Is there a gap in a qutrit chain with the moves 02 ↔ 10, 11 ↔ 21 and 12 ↔ 22?

Each site of an infinite chain has the states |0⟩, |1⟩, |2⟩, and H = Σhᵢ, where hᵢ acts on 2 consecutive sites as 3P₁ + 2P₂ + 2P₃ + P₄, with orthogonal projectors on
P₁: 3|02⟩ − 2|10⟩
P₂: 3|11⟩ − |21⟩
P₃: 3|12⟩ − 2|22⟩
P₄: |20⟩
Bound Δ, the infimum of the positive spectrum over all finite defects and domain walls between zero-energy states.

All bounds are rounded outwards (lower ones down, upper ones up). The percentage width comes from the printed bounds, as does the percentage after “at least”, which is rounded down.

The moves conserve the count N(1) + N(2). Up to period 3, the repeating pattern on which no term acts is 0.

Upper bounds. H maps a finite defect in such patterns only to other shapes and positions of it, and any positive level among these is at least Δ. A search of hundreds of defects for low levels gave these examples:
- …000 201 000…, …000 1001 000…, …000 2002 000… and …000 10002 000… form a closed class, which stays in place. On it 13H = [[52,−18,−18,0], [−18,24,0,−18], [−18,0,80,−18], [0,−18,−18,52]]. Here the lowest level is (52 − 4√130)/13 ≤ 0.4918.
- …000 1 000… and …000 2 000… form a closed class, which stays in place. On it 13H = [[12,−18], [−18,40]]. Here the lowest level is (26 − 2√130)/13 ≤ 0.2459.

On 3 sites, h₁+h₂ splits the strings on which it acts into connected classes:
002 010: [[27,−18], [−18,12]]/13, eigenvalues 0, 3
011 021 101: [[117,−39,0], [−39,148,−90], [0,−90,60]]/65, characteristic polynomial x(65x² − 325x + 363), eigenvalues 0, 1.68, 3.32
012 022 102 110 202 210: [[90,−60,0,0,0,0], [−60,175,−90,0,0,0], [0,−90,195,−90,0,0], [0,0,−90,177,0,−39], [0,0,0,0,200,−90], [0,0,0,−39,−90,73]]/65, eigenvalues 0.201, 0.593, 1.49, 2.98, …
020 100: [[40,−18], [−18,12]]/13, characteristic polynomial 13x² − 52x + 12, eigenvalues (26 − 2√130)/13, (26 + 2√130)/13
111 121 211 221: [[234,−39,−39,0], [−39,103,0,−60], [−39,0,130,−39], [0,−60,−39,53]]/65, characteristic polynomial 1625x⁴ − 13000x³ + 32500x² − 26000x + 162, eigenvalues 0.00628, 1.84, 2.16, 3.99
112 122 212 222: [[207,−60,−39,0], [−60,130,0,−60], [−39,0,103,−60], [0,−60,−60,80]]/65, eigenvalues 0.0150, 1.76, 2.24, 3.98
120 220: [[31,−12], [−12,21]]/13, eigenvalues 1, 3
200 (and 1 more with this spectrum): 1

Lower bounds. Let εₘ be the least nonzero level of m consecutive terms with open ends. Terms more than 1 apart commute, so their products are ≥ 0, and ‖h‖ ≤ 3. Squaring the block and adding its translates, as Knabe did, then gives Δ ≥ (mεₘ − 3)/(m − 1), which no length below makes positive. More flexibly, a semidefinite program makes Σᵢⱼhᵢhⱼ/(m − |i − j|) − γΣhᵢ/m + Y⊗1 − 1⊗Y ≥ 0 on the block, where Y acts on the excited states of m − 1 terms, within each class of strings that they connect. Over all translates Y cancels and only distant products are missing, so H² ≥ γH and Δ ≥ γ.
m | largest matrix | εₘ ≥ | in the class of | unknowns in Y | γ | seconds
2 | 6 | 0.00627 | 111 | 4 | fails (≈ −2.0) | 0.02
3 | 16 | 0.0205 | 1111 | 53 | fails (≈ −0.18) | 0.04
4 | 40 | 0.0332 | 11111 | 354 | 0.0845 | 0.2
5 | 104 | 0.0463 | 111111 | 2482 | 0.111 | 4
6 | 304 | 0.0593 | 1111111 | – | not run | 0.2

What mattered at m = 4. Each version of that inequality is limited by a worst block state (uncertified), whose products at distance 0, 1, … add up to about the best γ, in units of its energy. With Y = 0 it has 19, 41, 31, 9% of its energy on successive terms, whereas Y forces equal shares.
version | % of its energy in the leading parts of h | products by distance | γ
Y = 0 | P₂: 50, P₃: 50 | 2.000, −2.641, 0.027, 0.003 | none
no products beyond distance 1 | P₄: 68, P₁: 30, P₂: 2, the rest: <1 | 1.620, −2.077 | none
full | P₃: 57, P₂: 43, the rest: <1 | 2.0000, −1.9730, 0.0434, 0.0141 | 0.0845

So 0.111 ≤ Δ ≤ 0.2459, a width of 55% of the upper bound. The level ε₆ ≤ 0.0594, with 11, 22, 22, 23, 17, 5% of its energy on successive terms, lies at least 46% below Δ: the ends put it inside the bulk gap.